Electron capture from B⁴⁺ (n = 3) into Na¹⁰⁺ (n = 6)

An electron in ℝ³ has H = −½Δ − 11/r_A − 5/r_B in atomic units, with A and B fixed R apart. In ξ = (r_A+r_B)/R and η = (r_B−r_A)/R, the level 7hσ of NaB¹⁵⁺ has axial angular momentum m = 0, one node in ξ and 5 nodes in η, and 8iσ has one more in η (the names are those of the united atom). How close do their energies E come for 15 ≤ R ≤ 22?

Bounds are rounded outwards (lower ones down, upper ones up). Percentages and the tables' bounds on the gap come from the printed numbers.

A's n = 6 parabolic state with n₁ = 1, n₂ = 4 has E ≈ −121/72 − 5/R − 135/(11R²) − 1710/(121R³), and B's n = 3 state with n₂ = 1 has E ≈ −25/18 − 11/R + 396/(25R³). To order 1/R these uncertified curves meet at 6/(7/24) = 20.6, and with all their terms at 17.9. Their combinations have 4 + 1 = 5 or 6 nodes in η.

With E = −2p²/R², 2r_Ar_B(H−E) is the sum of X = −∂(ξ²−1)∂ + p²(ξ²−1) − 16Rξ on ξ > 1 and Y = −∂(1−η²)∂ + p²(1−η²) − 6Rη on |η| < 1. Both levels use X's second eigenvalue α, with Y's sixth or seventh β. Those never coincide, so 7hσ and 8iσ can't cross. As α + β grows with p and vanishes at a level, the level is above a trial energy exactly when α + β > 0 there. On Laguerre and Legendre series, X and Y are diagonal plus a sum of squares. Dropping the squares beyond a cut gives exact floors under α and β, and zeroing the coefficients beyond it gives ceilings.
At R = 17.967305 and p = 17.967305, 7hσ has α ≤ −200.09914 and β ≤ 200.09912, so α + β ≤ −0.00002, and 8iσ has α ≥ −200.09915 and β ≥ 200.09918, so α + β ≥ 0.00003. In Y, 322.8(1−η²) − 107.8η crests at η = −0.17 with the value 331.8, 131.7 above 7hσ's β ≈ 200.1, so the electron has to tunnel from B to A.

At 17.967305, cuts at N Laguerre and L Legendre terms give:
N | L | 7hσ | 8iσ | apart by at least | time
4 | 23 | [−2.00077, −1.99999] | [−2.00012, −1.99984] | overlap | 20 ms
4 | 26 | [−2.00012, −1.99999] | [−2.00008, −1.99999] | overlap | 20 ms
5 | 26 | [−2.0000063, −2.0000001] | [−2.0000004, −1.9999988] | overlap | 20 ms
5 | 29 | [−2.00000076, −2.00000042] | [−1.99999988, −1.99999955] | 0.00000054 | 20 ms
6 | 29 | [−2.000000463, −2.000000449] | [−1.999999592, −1.999999578] | 0.000000857 | 20 ms
6 | 32 | [−2.000000452, −2.000000451] | [−1.999999581, −1.999999580] | 0.00000087 | 20 ms

From 15 to 22 the two trade places. The last column has each one's probability (uncertified) of being on B's side of the crest in Y's potential.
R | 7hσ | 8iσ | gap ≤ | on B
15 | [−2.121, −2.120] | [−2.075, −2.074] | 0.047 | >0.99, <0.01
17.9672 | [−2.0000038, −2.0000037] | [−2.0000021, −2.0000020] | 1.8×10⁻⁶ | 0.93, 0.07
17.96725 | [−2.0000021, −2.0000020] | [−2.0000010, −2.0000009] | 1.2×10⁻⁶ | 0.83, 0.17
17.967305 | [−2.0000004512, −2.0000004511] | [−1.9999995805, −1.9999995804] | 8.71×10⁻⁷ | 0.50, 0.50
17.96735 | [−1.9999994, −1.9999993] | [−1.9999983, −1.9999982] | 1.2×10⁻⁶ | 0.21, 0.79
17.96745 | [−1.9999972, −1.9999971] | [−1.9999951, −1.9999950] | 2.2×10⁻⁶ | 0.04, 0.96
22 | [−1.935, −1.934] | [−1.889, −1.888] | 0.047 | <0.01, >0.99

A table says nothing between its rows, but the product RE falls as R grows, by the virial theorem. So on a stretch [x, y] the gap is at least (y × 8iσ's floor at y − x × 7hσ's ceiling at x)/y. For instance,
on [21.51, 22], (21.51×1.941 − 22×1.889)/22 ≥ 0.00876;
on [21.08, 21.51], (21.08×1.947 − 21.51×1.9)/21.51 ≥ 0.00807;
on [20.7, 21.08], (20.7×1.952 − 21.08×1.91)/21.08 ≥ 0.00681;
on [17.9673074, 17.9673109], (17.9673074×2.00000038 − 17.9673109×1.99999942)/17.9673109 ≥ 5.70×10⁻⁷;
on [17.9673039, 17.9673074], (17.9673039×2.00000048 − 17.9673074×1.99999952)/17.9673074 ≥ 5.70×10⁻⁷;
on [17.9673004, 17.9673039], (17.9673004×2.00000057 − 17.9673039×1.99999962)/17.9673039 ≥ 5.60×10⁻⁷;
on [15.34, 15.65], (15.34×2.104 − 15.65×2.056)/15.65 ≥ 0.00632;
on [15, 15.34], (15×2.12 − 15.34×2.065)/15.34 ≥ 0.00801.
206 stretches prove a gap of at least 5.00×10⁻⁷, 282 stretches (6.8 s) prove 8.00×10⁻⁷, and 481 stretches (13 s) prove 8.60×10⁻⁷. So the least gap is in [8.60×10⁻⁷, 8.71×10⁻⁷], which fixes it to 1.3%; its top end is 6.3×10⁻⁵% of B⁴⁺'s n = 3 binding energy.

The slopes of the two series differ by 6/R² − 24.5/R³ − 89.9/R⁴ = 0.0135 at R = 18.0. With that, Landau–Zener theory (no bound) gives even odds of capture in one passage at the radial speed π(8.71×10⁻⁷)²/(2 ln 2 × 0.0135) = 1.3×10⁻¹⁰.